When does the tail 1/r⁶ − 1/r¹² outside a hard core first bind in two dimensions, |m| = 1? Pointwise and averaged bounds

Take H = −∇² − g v(r) (ħ = 1, mass ½) in the continuum in two dimensions, with v(r) = 1/r⁶ − 1/r¹² outside a hard core at r = 1, where the wavefunction vanishes. Bound states with |m| = 1 appear at g = g₁, g₂, …. Write the radial function at zero energy as f/r, and bound g₁ by iterating from f₀ = 1. Compare the start 1 − 1/r⁴, and the case of |m| = 2.

Bounds are rounded outwards (lower ones down, upper ones up), and Temple's parameter ρ is rounded down. Errors and gaps come from the printed numbers.

Let h = Gf be the bounded solution of −h″ + h′/r = v f with h(1) = 0. G has a positive kernel and eigenvalues 1/gⱼ, so g₁ lies between the extremes of f/Gf for any positive f (Collatz–Wielandt). Put fₙ₊₁ = Gfₙ.

v f₀ = 1/r⁶ − 1/r¹²
f₁ = 1/30 − 1/(24r⁴) + 1/(120r¹⁰)
f₀/f₁ has its minimum 1/(1/30) = 30 at r = ∞, and diverges at r = 1. Indeed f₀ − 30f₁ = z⁴(5 − z⁶)/4 ≥ 0, with z = 1/r.
v f₁ = 1/(30r⁶) − 1/(24r¹⁰) − 1/(30r¹²) + 1/(20r¹⁶) − 1/(120r²²)
f₂ = 881/1108800 − 1/(720r⁴) + 1/(1920r⁸) + 1/(3600r¹⁰) − 1/(4480r¹⁴) + 1/(52800r²⁰)
f₁/f₂ has its minimum (1/30)/(881/1108800) = 36960/881 ≈ 41.952 at r = ∞, and has its maximum, from the slopes, (1/12)/(43/31680) = 2640/43 ≈ 61.395 at r = 1. Indeed f₁ − (36960/881)f₂ = z⁴(1 − z²)(585 + 585z² − 185z⁴ − 302z⁶ − 302z⁸ + 28z¹⁰ + 28z¹² + 28z¹⁴)/35240 ≥ 0, with z = 1/r.
v f₂ = 881/(1108800r⁶) − 1/(720r¹⁰) − 881/(1108800r¹²) + 1/(1920r¹⁴) + 1/(600r¹⁶) − 1/(1344r²⁰) − 1/(3600r²²) + 179/(739200r²⁶) − 1/(52800r³²)
f₃ = 2423/139776000 − 881/(26611200r⁴) + 1/(57600r⁸) + 881/(133056000r¹⁰) − 1/(322560r¹²) − 1/(134400r¹⁴) + 1/(483840r¹⁸) + 1/(1584000r²⁰) − 179/(461260800r²⁴) + 1/(50688000r³⁰)
f₂/f₃ has its minimum (881/1108800)/(2423/139776000) = 3664960/79959 ≈ 45.835 at r = ∞, and has its maximum, from the slopes, (43/31680)/(38173/1383782400) = 1878240/38173 ≈ 49.203 at r = 1. Then f₄ is found in the same way, but not written out.

G is symmetric, so aᵢ₊ⱼ = ∫₁^∞ v fᵢ fⱼ dr/r depends only on i + j, and each aₖ/aₖ₊₁ is a Rayleigh quotient above g₁.
a₀ = 1/6 − 1/12 = 1/12 ≈ 0.08333333
a₁ = 1/180 − 1/240 − 1/360 + 1/320 − 1/2640 = 43/31680 ≈ 0.001357323, a₀/a₁ = 2640/43 ≈ 61.39535
a₂ = 38173/1383782400 ≈ 0.00002758598, a₁/a₂ = 1878240/38173 ≈ 49.20336
a₃ = 19577/33825792000 ≈ 5.787595×10⁻⁷, a₂/a₃ = 8398060/176193 ≈ 47.66398
a₄ ≈ 1.2218727×10⁻⁸, a₃/a₄ ≈ 47.36660

Temple's inequality needs a number ρ ≤ g₂. Here Tr G = ∫₁^∞ r v (1 − 1/r²) dr/2 = 1/30 ≈ 0.033333, so g₁ ≤ a₁/a₂ ≤ 49.21 gives g₂ ≥ 1/(1/30 − 1/49.21) ≥ 76.8. With ρ = 76.8, g₁ ≥ (ρaₖ₊₁ − aₖ)/(ρaₖ₊₂ − aₖ₊₁) if the numerator is positive, and k = 0 gives about 0.0209091/0.000761280. The row for fₙ gives the extremes of fₙ₋₁/fₙ, and then Temple's lower and Rayleigh's upper bound from the unrounded moments up to a₂ₙ, each pair with its relative gap.

iterate | least ratio | greatest | gap/g₁ | Temple | Rayleigh | gap/g₁
f₁ | 30.0 | none | open | 27.4 | 49.3 | 46%
f₂ | 41.9 | 61.4 | 41% | 46.88 | 47.367 | 1.0%
f₃ | 45.8 | 49.3 | 7.4% | 47.264 | 47.2881 | 0.051%
f₄ | 46.92 | 47.67 | 1.6% | 47.28280 | 47.28401 | 0.0026%

A validated node count gives 47.283781 < g₁ < 47.283782, and g₂ ≈ 205.4. Measured from the middle of that interval, the last step divided the least ratio's error by 4.1 and Rayleigh's by 19. Knowing g₂ ≥ 205 would raise Temple's bound at f₂ to 47.2772, and cut its error from 0.85% to 0.014%.

Starting instead from f₀ = 1 − 1/r⁴:
v f₀ = 1/r⁶ − 1/r¹⁰ − 1/r¹² + 1/r¹⁶
f₁ = 17/672 − 1/(24r⁴) + 1/(80r⁸) + 1/(120r¹⁰) − 1/(224r¹⁴)
f₀/f₁ has its minimum 1/(17/672) = 672/17 ≈ 39.529 at r = ∞, and has its maximum, from the slopes, 4/(11/240) = 960/11 ≈ 87.273 at r = 1. Indeed f₀ − (672/17)f₁ = z⁴(1 − z²)(55 + 55z² + 13z⁴ − 15z⁶ − 15z⁸)/85 ≥ 0, with z = 1/r.
v f₁ = 17/(672r⁶) − 1/(24r¹⁰) − 17/(672r¹²) + 1/(80r¹⁴) + 1/(20r¹⁶) − 19/(1120r²⁰) − 1/(120r²²) + 1/(224r²⁶)
f₂ = 21569/38438400 − 17/(16128r⁴) + 1/(1920r⁸) + 17/(80640r¹⁰) − 1/(13440r¹²) − 1/(4480r¹⁴) + 19/(403200r¹⁸) + 1/(52800r²⁰) − 1/(139776r²⁴)
f₁/f₂ has its minimum (17/672)/(21569/38438400) = 972400/21569 ≈ 45.083 at r = ∞, and has its maximum, from the slopes, (11/240)/(13031/14414400) = 660660/13031 ≈ 50.699 at r = 1.
a₀ = 1/6 − 1/5 − 1/12 + 1/14 + 1/8 − 1/20 = 5/168 ≈ 0.02976190
a₁ = 4733/7687680 ≈ 0.0006156604, a₀/a₁ = 228800/4733 ≈ 48.34143
a₂ ≈ 0.000012960797, a₁/a₂ ≈ 47.50174
So a₁/a₂ gives g₁ ≤ 47.51, an error of 0.48% instead of 4.3%, and f₁/f₂ lies between 45.0 and 50.7, a gap of 12% instead of 41%.

For |m| = 2, the radial function is f/r², −h″ + 3h′/r = v f with h(1) = 0, and aᵢ₊ⱼ = ∫₁^∞ v fᵢ fⱼ dr/r³. From f₀ = 1:
v f₀ = 1/r⁶ − 1/r¹²
f₁ = 27/1120 − 1/(32r⁴) + 1/(140r¹⁰)
f₀/f₁ has its minimum 1/(27/1120) = 1120/27 ≈ 41.481 at r = ∞, and diverges at r = 1. Indeed f₀ − (1120/27)f₁ = z⁴(35 − 8z⁶)/27 ≥ 0, with z = 1/r.
v f₁ = 27/(1120r⁶) − 1/(32r¹⁰) − 27/(1120r¹²) + 43/(1120r¹⁶) − 1/(140r²²)
f₂ = 317/806400 − 27/(35840r⁴) + 1/(3072r⁸) + 27/(156800r¹⁰) − 43/(282240r¹⁴) + 1/(67200r²⁰)
f₁/f₂ has its minimum (27/1120)/(317/806400) = 19440/317 ≈ 61.325 at r = ∞, and has its maximum, from the slopes, (3/56)/(59/112896) = 6048/59 ≈ 102.51 at r = 1. Indeed f₁ − (19440/317)f₂ = z⁴(1 − z²)(74305 + 74305z² − 24920z⁴ − 41904z⁶ − 41904z⁸ + 4536z¹⁰ + 4536z¹² + 4536z¹⁴)/4970560 ≥ 0, with z = 1/r.
a₀ = 1/8 − 1/14 = 3/56 ≈ 0.05357143
a₁ = 27/8960 − 1/384 − 27/15680 + 43/20160 − 1/3360 = 59/112896 ≈ 0.0005226049, a₀/a₁ = 6048/59 ≈ 102.5085
a₂ = 7023/1050886144 ≈ 6.682931×10⁻⁶, a₁/a₂ = 4942784/63207 ≈ 78.19995
a₃ ≈ 8.95243137×10⁻⁸, a₂/a₃ ≈ 74.64935
a₄ ≈ 1.21251541×10⁻⁹, a₃/a₄ ≈ 73.83355
Tr G² = 463/2257920 ≈ 0.00020506 and g₁ ≤ a₁/a₂ ≤ 78.2 allow ρ = 155. Temple's quotient at f₂ is about (7.19334×10⁻⁶)/(9.84156×10⁻⁸), so the moments give 73.09 ≤ g₁ ≤ 73.84, while f₁/f₂ lies between 61.3 and 102.6. These gaps are 1.0% and 56% of the node count's g₁ ≈ 73.54.